Weighted clusters for the SU(4) Heisenberg model on the doubly decorated diamond lattice, J = (1, 1)

SU(4) spins, each with four colours, sit on the infinite diamond lattice with two extra sites in a row on every bond. Its 3D cell has ten sites (A1, A2, B1 to B8), and B3(0,−1,0) is B3 shifted by (0,−1,0) cells. Each cell's twelve bonds form two symmetry classes:
class 1, J₁ = 1: A1–B1, A1–B2, A1–B5, A1–B7, A2–B3(0,−1,0), A2–B4, A2–B6, A2–B8 (making four-arm stars)
class 2, J₂ = 1: B1–B3, B2–B4, B5–B6(1,0,0), B7–B8(0,0,−1) (making dimers)
H = Σ J Pᵢⱼ counts each bond once. Pᵢⱼ swaps two sites' colours. Bound the ground-state energy per site, e.

Bounds are rounded outwards (lower ones down, upper ones up), and a tiny safety margin can shift even round values. Gaps and percentages come from the printed numbers.

Let p₁, p₂ be the means of ⟨P⟩ over each class. Then e = 0.8 p₁ + 0.4 p₂. The contents of Young diagrams with at most four rows show p₂ ≥ −1 on a bond and 4p₁ ≥ −3 on a four-arm star (A1, B1, B2, B5, B7). Multiplying by 0.4 and 0.2 and summing gives e ≥ −1.0000.

Any state bounds e from above. These repeat a unit along the given cell vectors, perhaps with commuting or disjoint gates on top, so that interval arithmetic can evaluate them on the infinite lattice.
optimized unit | repeated by | e ≤
ten unentangled spins | (1,0,0) (0,1,0) (0,0,1) | 10⁻⁶
one 8-site, one 7-site and one 5-site cluster | (1,0,0) (1,−1,1) (0,1,1) | −0.6575
one 8-site, one 7-site and one 5-site cluster joined by four 2-site gates | (1,0,0) (1,−1,1) (0,1,1) | −0.6884

For Anderson's cluster bound, spread one cell's total couplings, 8 for p₁ and 4 for p₂, over the matching terms in a cluster, to make an operator W. Averaged over its symmetry copies, ⟨W⟩ = 10e in the ground state, so e ≥ λ/10 for its lowest eigenvalue λ. The weights can be tuned, and other terms added with weights that cancel over equivalent places, since neither changes that average. These are four of 10 clusters tried with tuned weights, each the best trade-off of bound and simplicity in its size range:
I, A1 with one of its four neighbours and one further site: A1, B1, B3
II, A1 with its four neighbours and two further sites: A1, B1, B3, A2(0,1,0), B2, B5, B7
III, A1 with its four neighbours and three further sites: A1, B1, B2, B5, B7, B4, B6(1,0,0), B8(0,0,−1)
IV, A1 with its four neighbours and four further sites: A1, B1, B2, B5, B7, B3, B4, B6(1,0,0), B8(0,0,−1)

The table has certified lower bounds on e, with the number of free weights in brackets. The gap is from a row's best bound to the best trial state's energy, relative to 0.9884, that state's depth below the infinite-temperature energy 0.3.
cluster | sites | bonds by class | equal weights | tuned weights | added pair terms | added three-site terms | gap | seconds
I | 3 | 1+1 | −1.2001 | none free | none free | not run | 52% | <0.1
II | 7 | 5+1 | −1.0249 | −0.9025 (2) | −0.8880 (4) | −0.8870 (8) | 20% | 0.8
III | 8 | 4+3 | −0.8701 | −0.8348 (1) | −0.8305 (3) | −0.8299 (9) | 14% | 0.9
IV | 9 | 4+4 | −0.8194 | none free | none free | not run | 13% | 0.1

Number the sites of IV from 1 to 9. Equal weights put 2 for p₁ on 1–2, 1–3, 1–4, 1–5; 1 for p₂ on 2–6, 3–7, 4–8, 5–9. For the Young diagrams [4,2,2,1], [4,3,1,1], [3,3,2,1], [3,2,2,2], [5,2,1,1], W's lowest levels are −8.1933, −8.1523, −8.0992, −7.9597, −7.1299, and no other sector goes below the least of them. Interval Cholesky factorization proves W ≥ −8.1933, so e ≥ −0.8194.

So −0.8194 ≤ e ≤ −0.6884, which is 0.6884 to 0.8194 below the unentangled state's 0.
uncertified mean | optimum of cluster IV | best trial state | difference × coefficient in e
p₁ | −0.6118 | −0.4330 | 0.1430
p₂ | −0.8248 | −0.8551 | −0.0121
The last column adds up to 0.1309, which differs from cluster IV's gap of 0.1310 owing to rounding.

Retuning cluster III, without added terms, at other values of J₂ gives these bounds, beside its uncertified means:
J₂ | e ≥ | p₁ | p₂
0.25 | −0.6291 | −0.73 | −0.42
0.5 | −0.6820 | −0.69 | −0.63
0.75 | −0.7526 | −0.65 | −0.77
1.25 | −0.9227 | −0.59 | −0.90
1.5 | −1.0137 | −0.58 | −0.92
2 | −1.2010 | −0.55 | −0.95
Used as a trial state at another J₂, the original ground state has energy e + (0.4 p₂)(J₂ − 1), which can't be below that row's bound. Since e ≤ −0.6884, J₂ = 0.25 gives p₂ ≤ (−0.6291 + 0.6884)/(−0.3) ≤ −0.197.